Band minimum with Rashba spin–orbit coupling, in a centred rectangular lattice with plane group c2mm

A spin-½ particle in the infinite plane has H = p² + 0.3 p₁σy − 0.3 p₂σx + V, where p₁ and p₂ are the components of −i∇ along ∇x and across it (on the side of ∇y), and

V = −1.5 C₁
C₁ = cos x cos y

The coordinates are the phases bᵢ·r of the conventional cell's reciprocal basis, so ∇² = ∂x² + 0.75∂y², with energies in units of ħ²b₁²/2m. Reciprocal vectors G = (h, j) have integer entries with h + j even, and |G|² = h² + 0.75j². Bound its least energy E₁ over all Bloch vectors.

Bounds are rounded outwards (lower ones down, upper ones up), and squared distances are rounded up. Percentages come from the printed numbers.

Term by term, V ≥ v = −(1.5×1) = −1.5. First bound E₀, the least energy of p² + V, whose eigenfunction is positive and so fully symmetric.

function | t = p² | mean square
f₁ = 1 | 0 | 1
f₂ = cos x cos y | 1.75 | 1/4
f₃ = cos 2y | 3 | 1/2
f₄ = cos 2x | 4 | 1/2
f₅ = cos 2x cos 2y | 7 | 1/4

C₁f₁ = f₂
Vf₁ = −1.5 f₂
C₁f₂ = (1/4) f₁ + (1/4) f₃ + (1/4) f₄ + (1/4) f₅
Vf₂ = −0.375 f₁ − 0.375 f₃ − 0.375 f₄ − 0.375 f₅

Orthogonal to f₁ and f₂, p² + V ≥ t + v ≥ 3 − 1.5 = 1.5. So E = −0.316 is a lower bound if the Schur complement of p² + V − E on f₁ and f₂ is nonnegative. Each other function lowers that by at most the product of its couplings over t + v − E, which leaves [[a, b], [b, c]], with
a = 0.316
c = 0.5165 − 0.0703125/1.816 − 0.0703125/2.816 − (9/256)/5.816 ≥ 0.4467
b = −0.375
As a > 0 and ac ≥ b², E₀ ≥ −0.316. From above, f₁ + u f₂ has energy (−0.75 u + 0.4375 u²)/(1 + 0.25 u²), and u = 0.74 gives E₀ ≤ −0.277. More functions give −0.29960 ≤ E₀ ≤ −0.29959.

Without V the least energy is min [p² − 0.3 |p|] = −0.0225, so E₁ ≥ −1.5225. Multiplying the minimizing spinor plane wave by that eigenfunction gives E₁ ≤ E₀ − 0.0225 ≤ −0.3220. Completing squares, H = (p₁ + 0.15σy)² + (p₂ − 0.15σx)² − 0.045 + V. A gauge field, even a matrix one, can't bring the kinetic energy below that of the spinor's modulus, so this diamagnetic inequality gives E₁ ≥ E₀ − 0.045 ≥ −0.3446. Or give a share s of p² to the spin terms and the rest to V, and add the two parts' least energies. These rows include the best of s = 0.1, 0.2, …, 0.9:

s | spin part ≥ | lattice part ≥ | E₁ ≥
0.2 | −0.1125 | −0.3621 | −0.4746
0.4 | −0.0563 | −0.4531 | −0.5094

V's symmetries, with the spin turned to match, and time reversal leave 1/4 of the zone, a quadrilateral with corners Γ = (0, 0), (0, 1), (7/8, 0) and (1/8, 1). Keep 82 spinor waves, and use H ≥ p² − 0.3 |p| − 1.5 on the rest, with |p| ≥ |G| − max |k|, in a Schur complement at energy 0.8, to get a lower matrix. Cut the domain into cells, and let μ be the lower matrix's least eigenvalue at k, which is at most the lowest band there. For any point c, μ − |k − c|² is concave in k, so its least value at the corners bounds the whole cell. With rounded entries, eight triangles give E₁ ≥ −0.3693:

corners | μ there | c | squared distance to c | least difference
Γ, (0, 1/2), (1/16, 1/2) | −0.3126, −0.2746, −0.2729 | (0.02, 0.2) | 0.0304, 0.0679, 0.0694 | −0.3430
Γ, (7/16, 0), (1/4, 1/4) | −0.3126, −0.2773, −0.3053 | (0.18, 0.03) | 0.0331, 0.0670, 0.0412 | −0.3465
Γ, (1/2, 1/2), (1/16, 1/2) | −0.3126, −0.1833, −0.2729 | (0.18, 0.18) | 0.0567, 0.1792, 0.0907 | −0.3693
(0, 1/2), (0, 1), (1/16, 1/2) | −0.2746, −0.0569, −0.2729 | (0.02, 0.5) | 0.0004, 0.1879, 0.0019 | −0.2750
(1/16, 1/2), (0, 1), (1/8, 1) | −0.2729, −0.0569, −0.0925 | (0.06, 0.51) | 0.0001, 0.1837, 0.1843 | −0.2768
(1/16, 1/2), (1/2, 1/2), (1/8, 1) | −0.2729, −0.1833, −0.0925 | (0.18, 0.5) | 0.0139, 0.1024, 0.1906 | −0.2868
(1/4, 1/4), (7/16, 0), (1/2, 1/2) | −0.3053, −0.2773, −0.1833 | (0.31, 0.17) | 0.0084, 0.0380, 0.1178 | −0.3153
(7/16, 0), (7/8, 0), (1/2, 1/2) | −0.2773, −0.0925, −0.1833 | (0.45, 0.13) | 0.0129, 0.1933, 0.1052 | −0.2902

Ritz's value at about (0, 0.176), found by the bisection below, gives E₁ ≤ −0.329299. The slack is the distance to the best upper bound, as a share of E₀ − E₁ ≈ 0.0297. Now bisect the worst cell repeatedly, each half keeping its parent's bound if that is better. Here the corner values and distances aren't rounded.

method | E₁ ≥ | slack | time
diamagnetic | −0.3446 | 52% | –
sharing, s = 0.2 | −0.4746 | 489% | –
two triangles | −0.4827 | 517% | 7 ms
eight triangles | −0.3669 | 127% | 42 ms
30 triangles | −0.3305 | 4.0% | 0.2 s
120 triangles | −0.329300 | 0.0034% | 0.8 s

So −0.329300 ≤ E₁ ≤ −0.329299. At Γ the band is at least −0.3126, so the minimum isn't there. The spin terms gain between 1.31 and 1.33 times what they do without V. At other couplings:

spin–orbit terms times | E₀ − E₁ | without V | a near-best k
0.5 | [0.0073, 0.0074] | 0.0056 | (0, 0.09)
1 | [0.0296, 0.0298] | 0.0225 | (0, 0.18)
1.5 | [0.0676, 0.0677] | 0.0506 | (0, 0.27)